Zero-point energy of ⁷⁵As¹⁹F⁺ from local energies

The ²Π state of ⁷⁵As¹⁹F⁺, not rotating and with electron spin ignored, is modelled in cm⁻¹ on the whole line by

H = −4.016 d²/dx² + V, V = 44040y² + 4200y⁴, y = 1 − e⁻ˣ < 1.

Here x = 1.9(r − 1.665) for a bond length r in Å, and the reduced mass 15.155 u gives the kinetic coefficient K = 4.016. V was fitted to CCSD(T)/def2-TZVPP energies from 1.49 to 1.96 Å (rms error 3 cm⁻¹ about its unrounded minimum) and made to keep a single well outside that range; the rounded numbers define H.

Enclose the lowest eigenvalue E₀, and test the spectroscopic formulas for ⁷⁵As¹⁹F⁺ against it. All claims are about this model, not about experiment.

Bounds, including any figure marked "at least", are rounded outwards (lower ones down, upper ones up). Slacks and percentages come from the printed numbers.

Expanding, V = 44040(x² − x³ + 0.6787x⁴ + …). Perturbation theory then gives levels Y₀₀ + ωₑ(v + ½) − ωₑxₑ(v + ½)², with ωₑ = 2√(4.016·44040) = 841.10556, ωₑxₑ = 3.44150 and Dunham's constant Y₀₀ = 0.14362.

A Morse curve D(y − η)² has levels (2v + 1)√(KD)(1 − η) − K(v + ½)². With D = 44080 and η = 0, V minus that curve is about −40y² + 4200y⁴, which is at least −0.1 (lowest at y = −0.069). So

E₀ ≥ √(4.016·44080) − 4.016/4 − 0.1 ≥ 419.63.

For A = d/dx + W(y), H = K A†A + U with U = V − KW² + K(1 − y)dW/dy, so E₀ ≥ min U. A linear W repeats the Morse comparison. A term wy² in W keeps U bounded below for |w| < √(4200/4.016) = 32.3. Take

W = −0.5 + 104.77y,
U ≈ 419.752 − 42.64y² + 4200y⁴.

U has minima 419.644 at y = −0.071 and 419.644 at y = 0.071, so E₀ ≥ 419.64. That removes 4.9% of the Morse bound's slack. It is still 0.19 under the best upper bound below, 419.8346545. In an uncertified grid solution the discarded K⟨A†A⟩ accounts for 0.00023 cm⁻¹, and the rest is the mean of U above the bound.

From above, take φ = exp(−104.4x − 104.9e⁻ˣ). Integrating by parts, 209.8⟨yⁿ⁺¹⟩ = (1 − n)⟨yⁿ⟩ + n⟨yⁿ⁻¹⟩, so ⟨y⟩ = 0.004766, ⟨y²⟩ = 0.004766444233, ⟨y³⟩ = 2.272×10⁻⁵ and ⟨y⁴⟩ = 6.794039×10⁻⁵. The kinetic energy is 4.016·104.4/2, and

E₀ ≤ ⟨H⟩ ≈ 209.6352000 + 209.9142040 + 0.2853497, at most 419.834754.

The local energy Hφ/φ ≈ 420.274 − 152.1y² + 4200y⁴ has variance σ² = 0.28305. Also V ≥ 44200y² − 2, which puts E₁ above 1252. Temple's inequality, E₀ ≥ ⟨H⟩ − σ²/(E₁ − ⟨H⟩), then lowers ⟨H⟩ by 0.28305/(1252 − 419.834754) ≈ 0.0003401, to E₀ ≥ 419.834413.

Now multiply φ by a polynomial F(y). Any positive ψ gives Barta's bound E₀ ≥ min Hψ/ψ, which is the factorization with W = −ψ′/ψ; a linear program chooses F for it. Temple's bound uses the F of lowest energy (Ritz's). Each slack is the distance below 419.8346545, relative to the anharmonic shift |E₀ − ωₑ/2| = 0.718.

degree ≤ | Barta | slack | Temple | slack | Ritz (upper) | time
0 | 418.89 | 132% | 419.834413 | 0.034% | 419.834754 | 200 ms
2 | 419.64 | 27% | 419.83442 | 0.033% | 419.834724 | 400 ms
4 | barely better | – | 419.8346497 | 0.00067% | 419.8346556 | 900 ms
6 | 419.8287 | 0.83% | 419.8346544 | 1.4×10⁻⁵% | 419.8346545 | 600 ms
8 | 419.83444 | 0.030% | 419.8346544 | 1.4×10⁻⁵% | 419.8346545 | 2.4 s

Barta's certificate for degree ≤ 6 is F = 1 + 0.000469y + 0.05545y² + 0.0517y³ − 1.215y⁴ − 0.83y⁵ + 0.94y⁶. Its local energy dips to 419.82899 at y = −0.137, 419.82879 at y = −0.012 and 419.82874 at y = 0.105, while φ has an rms width of 0.069 in y. Sturm's theorem shows that neither F nor (H − 419.8287)(Fφ)/φ has a root with y ≤ 1.

Barta's bound passes Temple's for φ alone at degree 8. For ⁷⁵As¹⁹F⁺ the best enclosure is 419.8346544 ≤ E₀ ≤ 419.8346545 cm⁻¹. Hence ωₑ/2 = 420.553 is too high by at least 0.71, ωₑ/2 − ωₑxₑ/4 = 419.692 is too low by at least 0.14 and ωₑ/2 − ωₑxₑ/4 + Y₀₀ = 419.83603 is too high by at least 0.0013.

Gaps and ratios use the printed bounds unless stated. Intermediate decimals and uncertified values are each rounded from full precision. The final lower bound is the table's at degree 6, and the worked certificates are lower rungs.